A strict-correlation bound on the ground state of three electrons hopping on 8 sites of a triangular lattice

A finite lattice model has three spin-½ electrons, at most two per site. Along two unit vectors at 60°, the sites are A (0,0), B (2,0), C (3,0), D (4,0), E (0,1), F (1,1), G (2,1), H (0,2):

  A   B C D
   E F G
    H

The Coulomb pair energy 60/r is rounded to w = 60, 35, 30, 23, 20, 17, 17, 15 at squared distances r² = 1, 3, 4, 7, 9, 12, 13, 16. A pair on one site has w = 90. An attraction −w to A (−90 on the site itself) gives the rounded site energies v = A −90, B −30, C −20, D −15, E −60, F −35, G −23, H −30. With n_i counting the particles on site i, the Hamiltonian is Ĥ = T + Σ v_i n_i + W, where W is the total repulsion and T hops with amplitude −t = −3 along the bonds AE, BC, BF, BG, CD, CG, EF, EH, FG, FH. E₀ is its lowest eigenvalue.

Bounds are rounded outwards (lower ones down, upper ones up). Gaps come from the printed numbers.

The pair energies are
   A  B  C  D  E  F  G  H
A 90 30 20 15 60 35 23 30
B    90 60 30 35 60 60 30
C       90 60 23 35 60 23
D          90 17 23 35 17
E             90 60 30 60
F                90 60 60
G                   90 35
H                      90

Upper bounds. Without hopping, the best configuration (list of occupied sites) is AAD, with repulsion 90 + 15 + 15 = 120 and site energy −195, so E₀ ≤ −75. A trial vector from diagonalizing 224 states of least |S_z| gives E₀ ≤ −81.48, with ⟨n⟩ = A 1.35, B 0.01, C 0.20, D 0.77, E 0.43, F 0.06, G 0.02, H 0.15 (rounding makes them total 2.99). Gaps are relative to the 6.48 that hopping gains.

Lower bounds. For any potential u, Ĥ = (T + Σ (v_i + u_i) n_i) + (W − Σ u_i n_i). The first part describes free fermions, and is at least the sum of its lowest filled levels, which are rounded down here. The second is classical, and is at least its minimum over the 112 configurations.
1. Take u = 0. The filled levels sum to −2·90.31 − 60.44 = −241.06. The classical minimum is 62, at ADH. So E₀ ≥ −179.06 (gap 1506%).
2. Take u = −v, which leaves bare hopping. The filled levels sum to −2·8.75 − 5.37 = −22.87. The classical minimum is 120 − 195 = −75, at AAD. So E₀ ≥ −97.87 (gap 253%).
3. Take the mean field of the trial occupations, Σ_{j≠i} w_ij ⟨n_j⟩ + 45⟨n_i⟩, rounded and shifted: u = (30, 21, 20, 0, 53, 32, 14, 16). The filled levels sum to −2·60.18 − 16.88 = −137.24. The classical minimum is 103 − 103 = 0, at ACE. So E₀ ≥ −137.24 (gap 860%).
4. Maximize over u, which is Kohn–Sham theory with the strictly correlated functional, and round: u = (74, 28, 11, 0, 49, 30, 19, 19). The filled levels sum to −2·18.19 − 16.61 = −52.99. The classical minimum is 136 − 167 = −31, at AAG (tied with ABH, ACE, ACH, ADE, ADF and ADH). So E₀ ≥ −83.99 (gap 39%).

Before u is rounded, mixtures of the free ground states and of the classical minima share one density, A 1.04, B 0.03, C 0.21, D 0.71, E 0.61, F 0.12, G 0.04, H 0.23 (uncertified; rounding makes them total 2.99). The determinant of the filled levels is itself a trial state, with energy at most −69.3, which is worse than not hopping at all. The gap of 2.51 has two sources: the trial vector lies 1.29 above step 4's sum of levels and 1.22 above its classical minimum. Eight of the vector's likeliest configurations are
configuration | repulsion W | Σu | W − Σu above its minimum | probability
ADE | 15 + 60 + 17 = 92 | 123 | 0 | 0.336
AAD | 90 + 15 + 15 = 120 | 148 | 3 | 0.260
ADH | 15 + 30 + 17 = 62 | 93 | 0 | 0.123
ACE | 20 + 60 + 23 = 103 | 134 | 0 | 0.083
AAC | 90 + 20 + 20 = 130 | 159 | 2 | 0.080
ADF | 15 + 35 + 23 = 73 | 104 | 0 | 0.051
ACH | 20 + 30 + 23 = 73 | 104 | 0 | 0.028
AAG | 90 + 23 + 23 = 136 | 167 | 0 | 0.010

Changing the hopping, with u optimized anew and each gap relative to that hopping's gain:
t | E₀ ≥, with u = 0 | E₀ ≥, best u | E₀ ≤ | gap
1 | −178.2 | −76.260 | −76.065 | 18%
3 | −179.1 | −83.99 | −81.48 | 39%
10 | −191.3 | −123.44 | −111.47 | 33%
30 | −292.8 | −249.34 | −228.37 | 14%
100 | −808.9 | −757.45 | −735.69 | 3.3%